Grand potential of free fermions on a two-dimensional net with coordination 4 and 6 at T = 1/4

The infinite net has sites A, B, C and D in each cell (r₁,r₂). The bonds are A–B, A–B(1,0), A–C, A–C(0,−1), A–D(0,−1), A–D(1,−1), B–C, B–D, C–D(1,0) and their translates, where a bare letter means cell 0. Spinless fermions hop with the one-particle matrix h, whose elements are −1 on every bond, with site energies −1 on A, B, D and 1 on C measured from the chemical potential. With Boltzmann's constant 1, bound W = −1/4 − T ln 2 − Ω, where Ω is the grand potential per site.

Bounds are rounded outwards (lower ones down, upper ones up), and the gaps between them come from the printed numbers.

Over h's eigenvalues ε, Ω = ⟨ε⟩/2 − T⟨ln 2cosh(ε/2T)⟩. So W is the mean of g(x) = (1/4) ln cosh(2√x) over the spectrum of x = h². As a sum of T ln(1 + x/ν²) over Matsubara frequencies ν, g has derivatives of alternating sign. The absolute entries of h map the site weights (3, 2, 2, 2) to (15, 12, 12, 12), at most 6 times as much, so x ≤ 36.

Summing the squares in a row of hᵏ gives the diagonal of h²ᵏ.
At A, h²: 7×1² = 7; h⁴: 7² + 2×3² + 6×2² + 8×1² = 99; h⁶: 19² + 4×14² + 2×12² + 2×8² + 2×6² + 4×5² + 6×3² + 4×2² + 10×1² = 1813.
At B and D, h²: 5×1² = 5; h⁴: 5² + 3² + 5×2² + 9×1² = 63; h⁶: 2×14² + 13² + 12² + 10² + 8² + 6² + 5×5² + 4² + 5×3² + 6×2² + 8×1² = 1123.
At C, h²: 5×1² = 5; h⁴: 5² + 2×2² + 12×1² = 45; h⁶: 2×12² + 2×10² + 2×4² + 10×3² + 4×2² + 11×1² = 637; h⁸: 45² + 4×32² + 2×28² + 2×23² + 2×22² + 2×20² + 2×17² + 2×13² + 2×8² + 4×7² + 4×5² + 10×4² + 4×3² + 2×2² + 10×1² = 12069.

For k = 0, 1, …, the moments mₖ = ⟨xᵏ⟩ begin 1, 11/2, 135/2, 1174, 48143/2, 534828, 12427002, 594317875/2. The means of (36 − x)xᵏ begin 61/2, 261/2, 1256, 36385/2, 331746, 6826806.

A Gauss, Radau or Lobatto rule replaces the spectrum by a few weighted nodes with the same moments up to order K, fixing none, one or both ends of x's range as nodes. The others are the roots of a polynomial that is orthogonal under the weight which vanishes at those ends. The rule integrates a Hermite interpolant of g, whose remainder has one sign, so rules with a node at 0 give lower bounds and the others upper bounds.
K = 1: Lobatto gives (61/72) g(0) + (11/72) g(36), so W ≥ 0.431.
   Gauss gives g(11/2), so W ≤ 1.000.
K = 2: Radau gives (149/270) g(0) + (121/270) g(135/11), so W ≥ 0.707.
   Radau gives 0.9615 g(261/61) + (149/3870) g(36) ≈ 0.828 + 0.109, so W ≤ 0.937.
K = 3: Lobatto gives 0.4706 g(0) + 0.5141 g(2512/261) + 0.01534 g(36) ≈ 0 + 0.708 + 0.043, so W ≥ 0.751.
   Gauss, from the roots of 149x² − 3211x + 7603, gives 0.82696 g(2.7081) + 0.1730426 g(18.84222) ≈ 0.537420 + 0.345582, so W ≤ 0.884.
K = 4: Radau, from the roots of 7603x² − 212593x + 986201, gives 0.33476 g(0) + 0.56697 g(5.872) + 0.098268 g(22.09) ≈ 0 + 0.5887 + 0.2139, so W ≥ 0.802.
   Radau, from the roots of 85111x² − 1563853x + 3186341, gives 0.7774 g(2.334) + 0.2168 g(16.04) + 0.005773 g(36) ≈ 0.460 + 0.397 + 0.016, so W ≤ 0.873.
K = 5: Lobatto, from the roots of x² − 25.663x + 107.59, gives 0.3068 g(0) + 0.5733 g(5.278) + 0.1180 g(20.39) + 0.001938 g(36) ≈ 0 + 0.559 + 0.246 + 0.005, so W ≥ 0.810.
   Gauss, from the roots of 660284x³ − 22643415x² + 175743057x − 213329717, gives 0.6114 g(1.486) + 0.3183 g(9.215) + 0.070284 g(23.592) ≈ 0.268 + 0.428 + 0.159, so W ≤ 0.855.

Gaps are relative to the last row's midpoint, W ≈ 0.835, and some odd K are skipped.
K | W ≥ | W ≤ | gap/W
6 | 0.821 | 0.850 | 3.5%
7 | 0.824 | 0.843 | 2.3%
8 | 0.829 | 0.842 | 1.6%
10 | 0.8326 | 0.8381 | 0.66%
12 | 0.8338 | 0.8365 | 0.32%
14 | 0.8345 | 0.8358 | 0.16%
16 | 0.83480 | 0.83542 | 0.074%
18 | 0.83494 | 0.83525 | 0.037%
20 | 0.83502 | 0.83518 | 0.019%
These rules and 20 exact moments took 0.3 s. The high-temperature series begins 11/4 − 45/2 + 18784/45 − 3273724/315 ≈ −9995, with growing terms. At K = 8, knowing only x ≤ 72 gives W ≤ 0.842, and having no ceiling W ≤ 0.843, which multiply the gap by 1.0 and 1.1.

Now reverse the hopping's sign on the bonds A–B and B–C and their translates.
At A, h²: 7×1² = 7; h⁴: 7² + 2×3² + 3×2² + 8×1² = 87; h⁶: 19² + 4×12² + 2×10² + 6² + 5² + 3×3² + 16×1² = 1241.
At B, h²: 5×1² = 5; h⁴: 5² + 3² + 3×2² + 9×1² = 55; h⁶: 13² + 2×12² + 10² + 8² + 4×5² + 4² + 3×3² + 11×1² = 775.
At C, h²: 5×1² = 5; h⁴: 5² + 2² + 12×1² = 41; h⁶: 12² + 2×10² + 8² + 4² + 2×3² + 2² + 19×1² = 465.
At D, h²: 5×1² = 5; h⁴: 5² + 3² + 3×2² + 9×1² = 55; h⁶: 13² + 12² + 3×10² + 6² + 5² + 6×3² + 3×2² + 11×1² = 751.
The moments become 1, 11/2, 119/2, 808, 24047/2, 187158, …, first differing at m₂. With the same K for both models, it takes K = 7 to prove that this lowers Ω, by W ≥ 0.845 against the old bound, W ≤ 0.843.